One proton and two neutrons in the 0g9/2 shell with J = 0 and J = 1 pairing: bounds on the lowest I = 9/2, T = 1/2 level

One proton and two neutrons occupy one j = 9/2 orbit, a finite basis of 20 states, as in the simplest model of ⁸³Nb on a ⁸⁰Zr core. In MeV,
H = −n₀ − 0.5 n₁,
where n_J counts the pairs of angular momentum J = 0, …, 9 (isospin 1 for even J, 0 for odd). Bound E, the lowest of the three levels with total spin I = 9/2 and isospin T = 1/2.

After allowing for any numerical error, bounds are rounded outwards (lower ones down, upper ones up), and the certificate's collected terms down. Gaps and percentages come from the printed numbers.

⟨H⟩ depends only on the mean n_J ≥ 0, so minimizing it under any conditions that every state obeys bounds E from below. There are 3·2/2 = 3 pairs, so E ≥ 3·(−1) = −3. Written as a sum over pairs, T² fixes Y = n₀ + n₂ + n₄ + n₆ + n₈ at T(T + 1)/2 + 3·3·1/8 = 3/2. Likewise I² fixes X = 2 n₁ + 6 n₂ + 12 n₃ + 20 n₄ + 30 n₅ + 42 n₆ + 56 n₇ + 72 n₈ + 90 n₉ at I(I + 1) + 3·1·j(j + 1) = 99/4 + 297/4 = 99. These sum rules give −1.705, at n₀ = 3/2, n₁ = 9/22 and n₉ = 12/11.

The square of the rank-k multipole operator (k = 2, …, 9) can't be negative. Recoupled into pairs, it is G_k = 3 + 2 Σ R_k(J) n_J ≥ 0, with R_k(J) = −10(−1)^J{9/2 9/2 J; 9/2 9/2 k} (a 6j symbol). The isovector one (k ≥ 1) is G′_k = 9 + 2 (Σ_(J even) − 3 Σ_(J odd)) R_k(J) n_J ≥ 0. The SO(5) quasi-spin Casimir gives n₀ = [(3 − v)(23 − v)/4 + t(t + 1) − 3/4]/10 at seniority v and reduced isospin t. State counting allows (v, t) = (1, 1/2) and (3, 1/2), with n₀ = 11/10 and 0, so n₀ ≤ 11/10.

Of these 18 inequalities the minimum violates two. Each step imposes the violated one that raises the bound most. Bounds come from the unrounded minima.
1. Imposing n₀ ≤ 11/10 gives E ≥ −1.469, at n₀ = 11/10, n₁ ≈ 0.736, n₈ = 2/5 and n₉ = 42/55. In its place, G₅ (which was −0.23) would give −1.666.
2. G₃ = 3 − (6006 n₀ + 4550 n₁ + 2093 n₂ − 555 n₃ − 2429 n₄ − 2709 n₅ − 1120 n₆ + 1568 n₇ + 2940 n₈ − 1764 n₉)/3003 is −0.26 there. Imposing G₃ ≥ 0 gives E ≥ −1.447, at n₀ = 11/10, n₁ ≈ 0.694, n₆ ≈ 0.125, n₈ ≈ 0.275 and n₉ ≈ 0.806.
Now all 18 hold. For a certificate, subtract the conditions with rounded multipliers, collect terms, and give all 3 pairs the lowest coefficient:
H ≥ H − 0.649 (11/10 − n₀) − 0.0824 G₃ − 0.196 (Y − 3/2) − 0.00371 (X − 99)
≥ −0.2999 − 0.3822 n₀ − 0.3826 n₁ − 0.1609 n₂ − 0.0598 n₃ − 0.3369 n₄ − 0.1857 n₅ − 0.3826 n₆ − 0.1648 n₇ − 0.3825 n₈ − 0.3824 n₉
≥ −0.2999 − 3·0.3826 ≥ −1.448. The unrounded certificate, which isn't printed, proves the stronger −1.447.
Leaving out one group at a time, the linear program falls to −1.662 without seniority and to −1.469 without the odd-rank G_k, and can spare the G′_k or the even-rank G_k.

Trial states in this sector bound E from above. The one of seniority 1, with n_J ≈ 1.10, 0.08, 0.05, 0.19, 0.08, 0.30, 0.12, 0.41, 0.15, 0.52, gives E ≤ −1.140. One of greatest G₂, with n_J ≈ 0.60, 0.38, 0.81, 0.11, 0.09, 0.01, 0.002, 0.001, 2×10⁻⁵, 1.00, gives E ≤ −0.787. The best I = 9/2, T = 1/2 vector in 25 determinants (9 ms), with n_J ≈ 1.08, 0.15, 0.09, 0.12, 0.13, 0.23, 0.12, 0.38, 0.08, 0.61, gives E ≤ −1.156. The best vector's excess of 0.292 MeV over −1.448 comes from the certificate's terms (multiplier times value in the unrounded state), led by 0.0824·1.01 for G₃ (29%), 0.2178·0.382 for n₇ (28%), 0.1969·0.229 for n₅ (15%), 0.3228·0.125 for n₃ (14%) and 0.2217·0.0902 for n₂ (7%).

For O of the form a†a†a† (T1) or a†a†a (T2), the three-body terms of O†O + OO† ≥ 0 cancel, which leaves 49 matrix conditions on the n_J, of size ≤ 10. Step 2 violates nine, above all T2 at rank 5/2 and isospin 1/2. That one implies −34 n₀ − 32 n₁ + 124 n₂ + 57 n₃ + 49 n₄ + 69 n₅ + 26 n₆ + 119 n₇ + 24 n₈ + 23 n₉ ≥ 0, where step 2 has −31, and this cut alone gives −1.391. With all 49, a minimum (uncertified) has n_J ≈ 1.10, 0.55, 0.14, 0.00, 0.09, 0.00, 0.00, 0.10, 0.18, 0.86.
conditions | E ≥ | gap | time
sum rules | −1.705 | 51% | <1 ms
linear program | −1.447 | 27% | 2 ms
+ T1 | −1.447 | 27% | 30 ms
+ T2 | −1.373 | 20% | 90 ms
Gaps to the upper bound are shares of the 1.082 MeV of binding below −0.074, the mean energy of all T = 1/2 states. So −1.373 ≤ E ≤ −1.156 MeV, with the lower bound from the T2 row, whose own certificate isn't printed.

Nearby spins have these numbers of levels, two lower bounds and upper bound.
I | levels | linear program | + T1, T2 | E ≤
1/2 | 1 | −0.75 | −0.70 | 0.01
3/2 | 1 | −0.75 | −0.70 | 0.01
5/2 | 2 | −0.75 | −0.68 | 0.01
7/2 | 3 | −0.75 | −0.67 | −0.53
9/2 | 3 | −1.45 | −1.38 | −1.15
11/2 | 3 | −0.70 | −0.61 | −0.47
13/2 | 3 | −0.65 | −0.57 | 0.01
15/2 | 2 | −0.59 | −0.52 | 0.01
The lowest T = 1/2 level lies at or below −1.15. Run on all 13 possible spins, listed or not, the linear program proves that it has I = 9/2, the least bound among the rest being −0.75 at I = 1/2.